Certified correlations of the spin-(½, 1, ½) Heisenberg comb with two-spin teeth

Each cell n ∈ ℤ has spins aₙ, bₙ and cₙ of lengths ½, 1 and ½ (ħ = 1), and

H = Σₙ [aₙ·aₙ₊₁ + 2 aₙ·bₙ + bₙ·cₙ].

Bound the mean of O = aₙ·cₙ, averaged over n, in every ground state, and then other correlations.

Bounds are rounded outwards (lower ones down, upper ones up). Widths come from the printed bounds.

The spectrum of O runs from −0.75 to 0.25. A matrix-product state of bond dimension χ = 48 has energy at most U = −3.0417 per cell. A ground state of H is a trial state for H + tΣₙO, so if that operator's energy is at least L(t), then t⟨O⟩ ≥ L(t) − U.

For t = 2, that operator is the sum of the translates of

K = a₁·a₂ + 2 a₁·b₁ + b₁·c₁ + 2 a₁·c₁.

For total spin ½, with a₁ + b₁ and a₁ + b₁ + c₁ of lengths (½, 0), (½, 1) or (3/2, 1), the matrix is [[−5/2, √3/12, −√6/6], [√3/12, −5/3, −√2/6], [−√6/6, −√2/6, −13/12]]. The sectors of K begin at −(7 + 2√3)/4 ≈ −2.61603 for total spin ½, −2.186 for 3/2 and 2.25 for 5/2. So ⟨O⟩ ≥ (−2.617 + 3.0417)/2 ≥ 0.212.

Averaged over translations, any state's density matrix on the consecutive sites b₁, c₁, a₂, b₂, c₂, a₃, b₃, c₃, a₄ (written b₁…a₄) has equal marginals on its first and last six spins. Minimizing the energy over all such matrices, at round values of t picked with hindsight from the optimization below, gives:

t | L(t) | ⟨O⟩
−5 | −4.2865 | ≤ 0.2490
−2 | −3.5395 | ≤ 0.2489
−1 | −3.2912 | ≤ 0.2495
0.5 | −2.9205 | ≥ 0.2424
1 | −2.7978 | ≥ 0.2439
2 | −2.5551 | ≥ 0.2433

With t optimized for each side (in places only coarsely), and shown rounded, the interval closes as follows. Each row rests on separate certificates, which are not printed. At infinite t, H drops out, which leaves a bound on O alone, such as an end of its spectrum. Widths are fractions of the operator's spectral range.

best cluster tried of each length, by L(0) | L(0) | best t found (lower, upper) | ⟨O⟩ | width | time
a₁…a₂ | −3.101 | 2.09, −∞ | 0.213 to 0.25 | 3.7% | 0.1 s
c₁…a₃ | −3.091 | 2.2, −∞ | 0.213 to 0.25 | 3.7% | 0.06 s
a₁…c₂ | −3.091 | 2.4, −∞ | 0.214 to 0.25 | 3.6% | 0.1 s
a₁…a₃ | −3.0489 | 1.75, −21 | 0.2415 to 0.25 | 0.85% | 0.1 s
a₁…b₃ | −3.0465 | 1.56, −5.7 | 0.2416 to 0.2494 | 0.78% | 0.4 s
b₁…a₄ | −3.0437 | 1.2, −2.7 | 0.2440 to 0.2489 | 0.49% | 0.8 s

Without any U, b₁…a₄ allows −0.75 to 0.25; with U = −1.74999 (χ = 1), −0.257 to 0.25; with U = −3.001 (χ = 2), 0.225 to 0.25; with U = −3.022 (χ = 4), 0.234 to 0.25.

The same method bounds other means. The last two columns, from the density matrix that gives L(0) and from the trial state, are uncertified.

operator | spectral range | proved on b₁…a₄ | width | at L(0) | trial state
aₙ·aₙ₊₁ | 1 | −0.114 to −0.072 | 4.2% | −0.093 | −0.086
aₙ·bₙ | 1.5 | −0.986 to −0.965 | 1.4% | −0.976 | −0.979
bₙ·cₙ | 1.5 | −0.9999 to −0.9922 | 0.51% | −0.9978 | −0.9982
cₙ·aₙ₊₁ | 1 | −0.070 to −0.026 | 4.4% | −0.048 | −0.044
aₙ·cₙ | 1 | 0.2440 to 0.2489 | 0.49% | 0.2469 | 0.2471
bₙ·aₙ₊₁ | 1.5 | 0.097 to 0.162 | 4.3% | 0.130 | 0.121
cₙ·bₙ₊₁ | 1.5 | 0.041 to 0.121 | 5.3% | 0.081 | 0.074
bₙ·bₙ₊₁ | 3 | −0.293 to −0.156 | 4.6% | −0.224 | −0.207
cₙ·cₙ₊₁ | 1 | −0.060 to −0.006 | 5.4% | −0.032 | −0.030

These averages over n have consequences. The spins aₙ and bₙ are entangled for at least some n, as −0.965 < −0.5, the limit for separable states. The spins bₙ and cₙ are entangled for at least some n, as −0.9922 < −0.5.